Stability against breakup of an exciton on a neutral donor with hole mass 10 and electron masses 10 and 1 in a plane

Four point charges move in a continuous plane, with H = Σ pᵢ²/2mᵢ + Σᵢ<ⱼ qᵢqⱼ/rᵢⱼ and ħ = 1. Particles 1 to 4 have charges +1, +1, −1, −1 and masses ∞, 10, 10, 1. E is the bottom of the spectrum. Labels such as 13 name groups of particles. Is there a bound state, and by how much?

All bounds are rounded outwards (lower ones down, upper ones up), with T and the required −V rounded up. Percentages come from the printed numbers and, except the first trial function's, are rounded down.

By the HVZ theorem the continuum starts at the lowest breakup into two fragments. A trial energy proves binding only against lower bounds on those. A fragment with no attraction counts as 0, and a pair with attraction −g/r and ν = 1/mᵢ + 1/mⱼ has −2g²/ν. Triples are bounded below by a verified local energy (Barta) or by their pairs. Upper bounds come from Gaussians or from their own breakups. Rounded outwards:
13: g = 1, ν = 0.1, energy −20
14: g = 1, ν = 1, energy −2
23: g = 1, ν = 0.2, energy −10
24: g = 1, ν = 1.1, energy [−1.8182, −1.8181]
123: [−20.1175, −20.0460], at least 0.23% below its pair 13
124: [−2.4238, −2.4027], at least 20% below its pair 14
134: [−20.0333, −20.0000], not shown to be below its pair 13
234: [−10.0140, −10.0000], not shown to be below its pair 23

The breakups are:
fragments | their charges | energy
13 + 24 | 0, 0 | [−21.8182, −21.8181]
123 + 4 | +1, −1 | [−20.1175, −20.0460]
134 + 2 | −1, +1 | [−20.0333, −20.0000]
14 + 23 | 0, 0 | −12
234 + 1 | −1, +1 | [−10.0140, −10.0000]
124 + 3 | +1, −1 | [−2.4238, −2.4027]
12 + 34 | +2, −2 | 0
The lowest is 13 + 24.

A first trial function is exp(−Σ aᵢⱼrᵢⱼ²), with a₁₃ = 160, a₁₄ = 0.025, a₂₃ = 0.26, a₂₄ = 1.3 and the rest zero. Its kinetic energy is Σaν ≈ (160 × 0.1 + 0.025 × 1 + 0.26 × 0.2 + 1.3 × 1.1) ≈ 17.51. Each ⟨1/r⟩ is √(2π/Ω), where Ω is the pair's resistance in a network of conductances aᵢⱼ: Ω₁₂ = 3.520, Ω₁₃ = 0.006249, Ω₁₄ = 4.143, Ω₂₃ = 3.515, Ω₂₄ = 0.7560, Ω₃₄ = 4.138. The potential energy is 1.336 − 31.71 − 1.231 − 1.337 − 2.883 + 1.232 ≈ −34.59. The total, about −17.08, is 22% short of −21.8182.

Sums of such Gaussians, with every aᵢⱼ locally optimized as a random search adds terms, under a growing cap on their widths, give in ball arithmetic the upper bounds U. Margins are relative, and rounded down.
Gaussians | U | margin below −21.8182 | seconds
1 | −17.13 | −21.5% | 0.09
3 | −21.15 | −3.07% | 0.3
8 | −21.73 | −0.405% | 0.9
20 | −21.8126 | −0.0257% | 1.9
60 | −21.8920 | 0.338% | 3.7
200 | −21.9018 | 0.383% | 10

U first passes −21.8182 with 60 Gaussians. The system is bound, by at least 0.0836. A separate splitting of H into triples gives E ≥ −22.679, so the binding energy is at most 0.861.

In the last trial state (⟨1/r⟩ is rounded so as to raise the energy, and ⟨r⟩ is uncertified):
pairs | qᵢqⱼ | ⟨1/r⟩ | ⟨r⟩ | ⟨r⟩ of the pair alone
12 | +1 | 3.8481 | 0.509 | –
13 | −1 | 39.400 | 0.0513 | 0.0500
14 | −1 | 2.4429 | 0.742 | 0.500
23 | −1 | 4.5335 | 0.509 | 0.100
24 | −1 | 3.6608 | 0.544 | 0.550
34 | +1 | 2.3861 | 0.744 | –
Its potential energy is thus V ≤ −43.803, and its kinetic energy is found to be T ≤ 5.3298/m₂ + 196.57/m₃ + 1.7127/m₄. For other masses the same state, best dilated, gives E ≤ −V²/(4T). That proves binding if it's below each breakup whose fragments don't have opposite charges, since a 1/r tail binds any that do. For example:
change | T | E ≤ | those breakups ≥ | verdict
m₂ × 0.5 | 22.436 | −21.379 | −21.667 (13 + 24) | undecided
m₂ × 0.9 | 21.962 | −21.841 | −21.800 (13 + 24) | bound
m₂ × 1.1 | 21.855 | −21.948 | −21.834 (13 + 24) | bound
m₂ × 2 | 21.637 | −22.169 | −21.905 (13 + 24) | bound
m₃ × 0.5 | 41.560 | −11.541 | −11.819 (13 + 24) | undecided
m₃ × 0.9 | 24.087 | −19.914 | −19.819 (13 + 24) | bound
m₃ × 1.1 | 20.116 | −23.845 | −23.819 (13 + 24) | bound
m₃ × 2 | 12.075 | −39.724 | −41.819 (13 + 24) | undecided
m₄ × 0.5 | 23.616 | −20.311 | −20.953 (13 + 24) | undecided
m₄ × 0.9 | 22.093 | −21.711 | −21.652 (13 + 24) | bound
m₄ × 1.1 | 21.747 | −22.057 | −21.982 (13 + 24) | bound
m₄ × 2 | 21.047 | −22.790 | −23.334 (13 + 24) | undecided
At the original masses it's enough that −V ≥ 43.722 > √(4 × 21.903 × 21.8182). The repulsions add up to at most 6.235 and can only raise thresholds, so they could all be 1.2% stronger.